A Delsarte–Yudin test of the axes through a cyclic code of length 6 and dimension 6 over GF(2) as a ground state of exp(−2r)/r on ℝP⁵

N = 32 undirected axes in ℝ⁶ act as classical particles. Two at an angle θ have the distance r = sin θ. The energy E sums exp(−2r)/r over all 496 pairs, and E₀ is its minimum. The candidate is the axes through the sequences of length 6 over GF(2) that obey the linear recurrence with characteristic polynomial z⁶ + 1, with each symbol replaced by ±1 and the whole vector normalized.

Bounds are rounded outwards (lower ones down, upper ones up). Unlike other decimals, differences from a bound (also as percentages) use its printed value, and shares of the slack are rounded so that they add up.

Words that differ in w places have the inner product 1 − (1/3)w. The code is linear, and listing it gives each word's partners as 6 at w = 1, 15 at w = 2, 20 at w = 3, 15 at w = 4, 6 at w = 5, 1 at w = 6. Opposite points share an axis, so the counts at ± each inner product are added and halved.

Write exp(−2r)/r as f(t), with t = cos²θ. The zonal polynomials of ℝP⁵ are P₁ = (6t − 1)/5, P₂ = (80t² − 48t + 3)/35, P₃ = (112t³ − 120t² + 30t − 1)/21, P₄ = (2304t⁴ − 3584t³ + 1680t² − 240t + 5)/165, … Decimals are calculated from unrounded values, and then rounded.
t | partners n | f | P₁ | P₂ | P₃ | P₄
0 | 10 | 0.13534 | −1/5 | 3/35 | −1/21 | 1/33
1/9 | 15 | 0.16094 | −1/15 | −109/2835 | 733/15309 | −4003/120285
4/9 | 6 | 0.30215 | 1/3 | −41/567 | −1121/15309 | 793/24057
So E/N = ½ Σ n f = 2.7902. The candidate's structure factors S_k = 1 + Σ n P_k are S₁ = 0, S₂ = 160/189, S₃ = 4096/5103, S₄ = 8032/8019, so it's a 1-design. Any configuration's S_k are sums of squares, and for h = Σ c_k P_k,
2E/N = 32c₀ − h(1) + Σ n (f − h) + Σ_(k≥1) c_k S_k.
A bound needs h ≤ f and c₁, c₂, … ≥ 0.

Interpolating f at its own 0, 1/9, 1/9, 4/9, 4/9 gives Newton coefficients 0.13534, 0.23044, 0.27713, 0.47274, 0.78445, and h = 0.1978 + 0.445 P₁ + 0.41162 P₂ + 0.21938 P₃ + 0.056178 P₄. It proves E₀/N ≥ 2.499, and misses the candidate by (c₂S₂ + c₃S₃ + c₄S₄)/2 ≈ 0.29.

In an ideal 2-design, the 31 partners would have Σt = 13/3, Σt² = 1. Radau quadrature puts them at 0 and the root of 13t − 3, with weights 12.22, 18.78. The divided differences of f at 0, 3/13, 3/13 are
order 0: 0.13534, 0.19732, 0.19732
order 1: 0.2686, 0.35324
order 2: 0.36677
Newton's products expand as
t = 1/6 + (5/6) P₁
t(t − 3/13) = 5/208 + (4/13) P₁ + (7/16) P₂
So h = 0.18892 + 0.33668 P₁ + 0.16046 P₂. The slack f − h = t(t − 3/13)² f⁽³⁾(ξ)/6 is nonnegative, like every derivative of f. Hence E₀/N ≥ (32c₀ − h(1))/2 ≈ (32 × 0.18892 − 0.68606)/2, and
2.679 ≤ E₀/N ≤ 2.791.

These bounds differ by 0.112, which is 32% of the 0.346 saved over random positions. Of the slack, 4.3% comes from t = 1/9, 34.2% from t = 4/9 and 61.5% from S₂. The candidate is not a ground state: numerical descent reaches a verified E/N ≤ 2.685, which is below the candidate's E/N by 0.105, or 94% of the gap. So 2.679 ≤ E₀/N ≤ 2.685.

Lower degrees give 2.61 (degree 1, contacts at 0.14).